Testing a local energy checked on a grid for a hindered plane rotor

(a) A plane rotor has H = −d²/dθ² + V with V = cos θ − 4 cos 2θ, on 2π-periodic functions and in units of its rotational constant. E₀ is its lowest energy. The ground state has no node, so work among states even in θ. With c = cos θ ∈ [−1, 1], V = −8c² + c + 4. Let C be the least value of Hξ/ξ at c = −1, 0 and 1, where ξ > 0 has −ξ′/ξ = (33c/8 − 1/2) sin θ. Prove or refute the claim E₀ ≥ C.
(b) As in (a), with V = 2 cos θ − 4 cos 2θ (which becomes −8c² + 2c + 4) and −ξ′/ξ = (37c/8 − 1/2) sin θ.
(c) As in (a), with V = 4 cos θ − 4 cos 2θ (which becomes −8c² + 4c + 4) and −ξ′/ξ = (45c/8 − 1/2) sin θ.

Bounds are rounded outwards (lower ones down, upper ones up), and in the proof C is rounded towards E₀. Gaps and percentages come from the rounded numbers as printed.

(a) The local energy is −8c² + c + 4 + (33c²/4 − c/2 − 33/8) − (−1089c⁴/64 + 33c³/8 + 1073c²/64 − 33c/8 + 1/4) = 1089c⁴/64 − 33c³/8 − 1057c²/64 + 37c/8 − 3/8, with the values
  c = −1: 1089/64 + 33/8 − 1057/64 − 37/8 − 3/8 = −3/8
  c = 0: −3/8
  c = 1: 1089/64 − 33/8 − 1057/64 + 37/8 − 3/8 = 5/8
so C = −3/8 > −0.38. But at c = −1/2 it is 1089/1024 + 33/64 − 1057/256 − 37/16 − 3/8 = −5363/1024, which is lower, so Barta's inequality with ξ does not give C.

Take ψ = 1 − 3c, so that ψ′ = 3 sin θ. Averaging over the normalized measure, ⟨cⁿ⁺²⟩/⟨cⁿ⟩ = (n + 1)/(n + 2) and odd moments vanish, so ⟨c²⟩ = 1/2 and ⟨c⁴⟩ = 3/8. Then
  norm = ⟨9c² − 6c + 1⟩ = 9/2 + 1 = 11/2
  kinetic = ⟨−9c² + 9⟩ = −9/2 + 9 = 9/2
  potential = ⟨−72c⁴ + 57c³ + 22c² − 23c + 4⟩ = −27 + 11 + 4 = −12
and E₀ ≤ (9/2 − 12)/(11/2) = −15/11 < −1.36. That is less than C, so the claim is false.

A valid lower bound. For real W(θ), integrating ‖ψ′ + Wψ‖² by parts gives H = A†A + U, with A = d/dθ + W and U = V + W′ − W². As A†A ≥ 0, E₀ ≥ inf U, and a number lies under U if the difference can be written with no negative term. With W = (bc + a) sin θ, U = b²c⁴ + 2abc³ + (a² − b² + 2b − 8)c² + (−2ab + a + 1)c − a² − b + 4, and inf U is largest near a = −1.06 and b = 1.46. For W = (3c/2 − 1) sin θ,
  W′ = 3c² − c − 3/2 and W² = −9c⁴/4 + 3c³ + 5c²/4 − 3c + 1
  U = 9c⁴/4 − 3c³ − 25c²/4 + 3c + 3/2
  U + 21/8 = 9c⁴/4 − 3c³ − 25c²/4 + 3c + 33/8 = (c + 11/12)²[(1 − c)(39/8 − 9c/4) + 1/32] + (1/64)(c − 1/4)² + 13/9216 ≥ 0
so E₀ ≥ −21/8 > −2.63.

So −2.63 ≤ E₀ ≤ −1.36, a gap of 48% of the zero-point energy (2.65). Numerically (uncertified) E₀ ≈ −2.350. On the same scale the lower bound misses it by 11%, and the upper by 37%. C = −0.375 lies above the numerical E₀ by 75% of that scale.

(b) The local energy is −8c² + 2c + 4 + (37c²/4 − c/2 − 37/8) − (−1369c⁴/64 + 37c³/8 + 1353c²/64 − 37c/8 + 1/4) = 1369c⁴/64 − 37c³/8 − 1273c²/64 + 49c/8 − 7/8, with the values
  c = −1: 1369/64 + 37/8 − 1273/64 − 49/8 − 7/8 = −7/8
  c = 0: −7/8
  c = 1: 1369/64 − 37/8 − 1273/64 + 49/8 − 7/8 = 17/8
so C = −7/8 > −0.88. But at c = −1/2 it is 1369/1024 + 37/64 − 1273/256 − 49/16 − 7/8 = −7163/1024, which is lower, so Barta's inequality with ξ does not give C.

Take ψ = 1 − 2c, so that ψ′ = 2 sin θ. Averaging over the normalized measure, ⟨cⁿ⁺²⟩/⟨cⁿ⟩ = (n + 1)/(n + 2) and odd moments vanish, so ⟨c²⟩ = 1/2 and ⟨c⁴⟩ = 3/8. Then
  norm = ⟨4c² − 4c + 1⟩ = 2 + 1 = 3
  kinetic = ⟨−4c² + 4⟩ = −2 + 4 = 2
  potential = ⟨−32c⁴ + 40c³ − 14c + 4⟩ = −12 + 4 = −8
and E₀ ≤ (2 − 8)/3 = −2. That is less than C, so the claim is false.

A valid lower bound. With W = (bc + a) sin θ, U = b²c⁴ + 2abc³ + (a² − b² + 2b − 8)c² + (−2ab + a + 2)c − a² − b + 4, and inf U is largest near a = −2.02 and b = 0.668. For W = (3c/4 − 31/16) sin θ,
  W′ = 3c²/2 − 31c/16 − 3/4 and W² = −9c⁴/16 + 93c³/32 − 817c²/256 − 93c/32 + 961/256
  U = 9c⁴/16 − 93c³/32 − 847c²/256 + 95c/32 − 129/256
  U + 27/8 = (c + 11/12)²[(1 − c)(27/8 − 9c/16) + 423/12544] + (361/12544)(c + 37/76)² ≥ 0
so E₀ ≥ −27/8 > −3.38.

So −3.38 ≤ E₀ ≤ −2.00, a gap of 50% of the zero-point energy (2.75). Numerically (uncertified) E₀ ≈ −3.250. On the same scale the lower bound misses it by 4.7%, and the upper by 45%. C = −0.875 lies above the numerical E₀ by 86% of that scale.

(c) The local energy is −8c² + 4c + 4 + (45c²/4 − c/2 − 45/8) − (−2025c⁴/64 + 45c³/8 + 2009c²/64 − 45c/8 + 1/4) = 2025c⁴/64 − 45c³/8 − 1801c²/64 + 73c/8 − 15/8, with the values
  c = −1: 2025/64 + 45/8 − 1801/64 − 73/8 − 15/8 = −15/8
  c = 0: −15/8
  c = 1: 2025/64 − 45/8 − 1801/64 + 73/8 − 15/8 = 41/8
so C = −15/8 = −1.875. But at c = −1/2 it is 2025/1024 + 45/64 − 1801/256 − 73/16 − 15/8 = −11051/1024, which is lower, so Barta's inequality with ξ does not give C.

Take ψ = 1 − 2c, so that ψ′ = 2 sin θ. Averaging over the normalized measure, ⟨cⁿ⁺²⟩/⟨cⁿ⟩ = (n + 1)/(n + 2) and odd moments vanish, so ⟨c²⟩ = 1/2 and ⟨c⁴⟩ = 3/8. Then
  norm = ⟨4c² − 4c + 1⟩ = 2 + 1 = 3
  kinetic = ⟨−4c² + 4⟩ = −2 + 4 = 2
  potential = ⟨−32c⁴ + 48c³ − 8c² − 12c + 4⟩ = −12 − 4 + 4 = −12
and E₀ ≤ (2 − 12)/3 = −10/3 < −3.333. That is less than C, so the claim is false.

A valid lower bound. With W = a sin θ, U = (a² − 8)c² + (a + 4)c + 4 − a², and inf U is largest near a = −2.93. For W = −(44/15) sin θ,
  W′ = −44c/15 and W² = 1936/225 − 1936c²/225
  U = 136c²/225 + 16c/15 − 1036/225
  U + 1269/250 = 136c²/225 + 16c/15 + 1061/2250 = (136/225)(c + 15/17)² + 37/38250 ≥ 0
so E₀ ≥ −1269/250 = −5.076.

So −5.076 ≤ E₀ ≤ −3.333, a gap of 59% of the zero-point energy (2.94). Numerically (uncertified) E₀ ≈ −5.0648. On the same scale the lower bound misses it by 0.38%, and the upper by 59%. C = −1.875 lies above the numerical E₀ by 108% of that scale.